The order of the low levels of He₄⁶⁺ (R × 2R rectangle, R = 1.25 bohr)

Two electrons move in the continuum around fixed nuclei: He(1), He(2), He(3) and He(4) go round a rectangle, whose side He(1)–He(2) is R and whose side He(2)–He(3) is 2R, where R = 1.25. In atomic units Ĥ = h₁ + h₂ + 1/r₁₂, with h = −∇²/2 − 2/r_He(1) − 2/r_He(2) − 2/r_He(3) − 2/r_He(4). Energies omit the nuclear repulsion, 2·4/1.25 + 2·4/2.5 + 2·4/2.795 ≈ 12.462. The point group is D2h, with He(1) at (−1.25, −0.63, 0), He(2) at (−1.25, 0.63, 0), He(3) at (1.25, 0.63, 0) and He(4) at (1.25, −0.63, 0). Levels are numbered 1¹Ag, 2¹Ag, … in each sector. How much of their order can be proved?

Bounds are rounded outwards (lower ones down, upper ones up). Gaps come from the printed numbers.

The states of h below −1.82 are counted by the eigenvalues above 1 of its Birman–Schwinger kernel. Expanding that in 1540 Sturmians, with a bound on the rest, shows that eigenvalue number 21 is at most 0.948, so there are only 20: 5×ag + 4×b₃u + 3×b₂u + 2×b₁g + 3×b₁u + b₂g + b₃g + au. Gaussian orbitals |i⟩ approximate those, and b₂g + 2×ag + 2×b₃u + b₂u more allow for correlation. Bounds on their residuals prove h ≥ Σ eᵢ|i⟩⟨i| − 1.82(1 − P), where P projects on all 26. These are the main ones used below, with their radius about the centre of charge and their e:

orbital | √⟨r²⟩ | e
1ag | 1.41 | −5.615
1b₃u | 1.49 | −5.448
1b₂u | 1.58 | −4.364
1b₁g | 1.63 | −4.195
2ag | 1.5 | −3.490
1b₁u | 1.7 | −3.294

Without repulsion a configuration has its bare energy, the sum of its e. A state with an electron outside P is only known to lie above −5.615 − 1.82 = −7.435, a ceiling on every bound from these orbitals. Bazley's projection restores part of the repulsion: by Cauchy–Schwarz, 1/r₁₂ is at least the operator that is (Q r₁₂ Q)⁻¹ on a set Q of configurations and 0 elsewhere, so that replacement lowers every level. Here Q holds all 676 products, and the true Ĥ in the same space gives upper bounds (40 s). Each gap is relative to the level's distance below the one-electron ion at −5.615.

level | leading configuration (uncertified) | its bare energy | lower | upper | gap
1¹Ag | (1ag)² 71% | −5.615 − 5.615 = −11.230 | −10.694 | −10.686 | 0.16%
1³B₃u | 1ag 1b₃u over 99% | −5.615 − 5.448 = −11.063 | −10.654 | −10.650 | 0.079%
1¹B₃u | 1ag 1b₃u 96% | −5.615 − 5.448 = −11.063 | −10.075 | −9.982 | 2.1%
2¹Ag | (1b₃u)² 69% | −5.448 − 5.448 = −10.896 | −10.029 | −9.940 | 2.1%
1³B₂u | 1ag 1b₂u 84% | −5.615 − 4.364 = −9.979 | −9.511 | −9.502 | 0.23%
1¹B₁g | 1b₃u 1b₂u 50% | −5.448 − 4.364 = −9.812 | −9.441 | −9.435 | 0.16%
1¹B₂u | 1ag 1b₂u 68% | −5.615 − 4.364 = −9.979 | −9.434 | −9.419 | 0.39%
1³B₁g | 1b₃u 1b₂u 51% | −5.448 − 4.364 = −9.812 | −9.396 | −9.388 | 0.21%
2³B₁g | 1ag 1b₁g 50% | −5.615 − 4.195 = −9.810 | −9.129 | −9.098 | 0.89%
2³B₂u | 1b₃u 1b₁g 84% | −5.448 − 4.195 = −9.643 | −9.057 | −9.030 | 0.79%
2¹B₁g | 1ag 1b₁g 47% | −5.615 − 4.195 = −9.810 | −8.730 | −8.559 | 5.8%
2¹B₂u | 1b₃u 1b₁g 64% | −5.448 − 4.195 = −9.643 | −8.686 | −8.523 | 5.6%
1³Ag | 1ag 2ag 98% | −5.615 − 3.490 = −9.105 | −8.551 | −8.531 | 0.69%
3¹Ag | 1ag 2ag 93% | −5.615 − 3.490 = −9.105 | −8.451 | −8.392 | 2.1%
1³B₁u | 1ag 1b₁u 95% | −5.615 − 3.294 = −8.909 | −8.419 | −8.404 | 0.54%
2³B₃u | 1b₃u 2ag 96% | −5.448 − 3.490 = −8.938 | −8.390 | −8.370 | 0.73%
1¹B₁u | 1ag 1b₁u 91% | −5.615 − 3.294 = −8.909 | −8.371 | −8.345 | 0.95%
2¹B₃u | 1b₃u 2ag 90% | −5.448 − 3.490 = −8.938 | −8.326 | −8.282 | 1.6%
1¹B₂g | 1b₃u 1b₁u 78% | −5.448 − 3.294 = −8.742 | −8.269 | −8.257 | 0.45%
1³B₂g | 1b₃u 1b₁u 87% | −5.448 − 3.294 = −8.742 | −8.263 | −8.251 | 0.46%
4¹Ag | (1b₂u)² 74% | −4.364 − 4.364 = −8.728 | −8.233 | −8.215 | 0.69%
3³B₃u | 1b₂u 1b₁g 98% | −4.364 − 4.195 = −8.559 | −8.178 | −8.168 | 0.39%

The same calculation puts every other level at −7.926 or above, so exactly 12·1 + 10·3 = 42 states lie lower, counting each level's spin and spatial degeneracy. The proved order is 1¹Ag < 1³B₃u < {1¹B₃u, 2¹Ag} < 1³B₂u < 1¹B₁g < 1¹B₂u < 1³B₁g < 2³B₁g < 2³B₂u < {2¹B₁g, 2¹B₂u, 1³Ag} < {3¹Ag, 1³B₁u} < {2³B₃u, 1¹B₁u} < 2¹B₃u < {1¹B₂g, 1³B₂g} < 4¹Ag < 3³B₃u, with chains of overlapping enclosures in braces. Within braces, 2¹B₁g lies below 1³Ag. Repulsion puts 1¹B₁g below 1¹B₂u, although 1b₃u 1b₂u starts 0.167 above 1ag 1b₂u.

Separate Temple–Lehmann bounds with correlated Gaussians narrow 1¹Ag to [−10.687419, −10.687394], 1³B₃u to [−10.65097210, −10.65096855], 1¹B₃u to [−9.9960190, −9.9959379] and 2¹Ag to [−9.953627, −9.953579]. That sharpens the order to 1¹Ag < 1³B₃u < 1¹B₃u < 2¹Ag < 1³B₂u < 1¹B₁g < 1¹B₂u < 1³B₁g < 2³B₁g < 2³B₂u < {2¹B₁g, 2¹B₂u, 1³Ag} < {3¹Ag, 1³B₁u} < {2³B₃u, 1¹B₁u} < 2¹B₃u < {1¹B₂g, 1³B₂g} < 4¹Ag < 3³B₃u. Within braces, 2¹B₁g lies below 1³Ag.

Where one configuration makes up at least half of both a triplet and a singlet of the same symmetry, the best of these enclosures test Hund's rule. The means are those of the pure configuration in each spin:

configuration | levels | ⟨r₁₂⟩ | ⟨1/r₁₂⟩ | singlet − triplet | lower level
1ag 1b₃u | 1³B₃u, 1¹B₃u | 2.56, 1.13 | 0.417, 1.17 | [0.65494955, 0.65503420] | triplet
1ag 1b₂u | 1³B₂u, 1¹B₂u | 2.14, 1.72 | 0.554, 0.880 | [0.068, 0.092] | triplet
1b₃u 1b₂u | 1³B₁g, 1¹B₁g | 2.04, 1.90 | 0.575, 0.865 | [−0.053, −0.039] | singlet
1b₃u 1b₁g | 2³B₂u, 2¹B₂u | 2.21, 1.79 | 0.554, 0.921 | [0.344, 0.534] | triplet
1ag 2ag | 1³Ag, 3¹Ag | 1.94, 1.82 | 0.599, 0.775 | [0.080, 0.159] | triplet
1ag 1b₁u | 1³B₁u, 1¹B₁u | 2.15, 1.97 | 0.542, 0.645 | [0.033, 0.074] | triplet
1b₃u 2ag | 2³B₃u, 2¹B₃u | 2.07, 1.80 | 0.594, 0.736 | [0.044, 0.108] | triplet
1b₃u 1b₁u | 1³B₂g, 1¹B₂g | 2.13, 2.10 | 0.548, 0.610 | [−0.018, 0.006] | undecided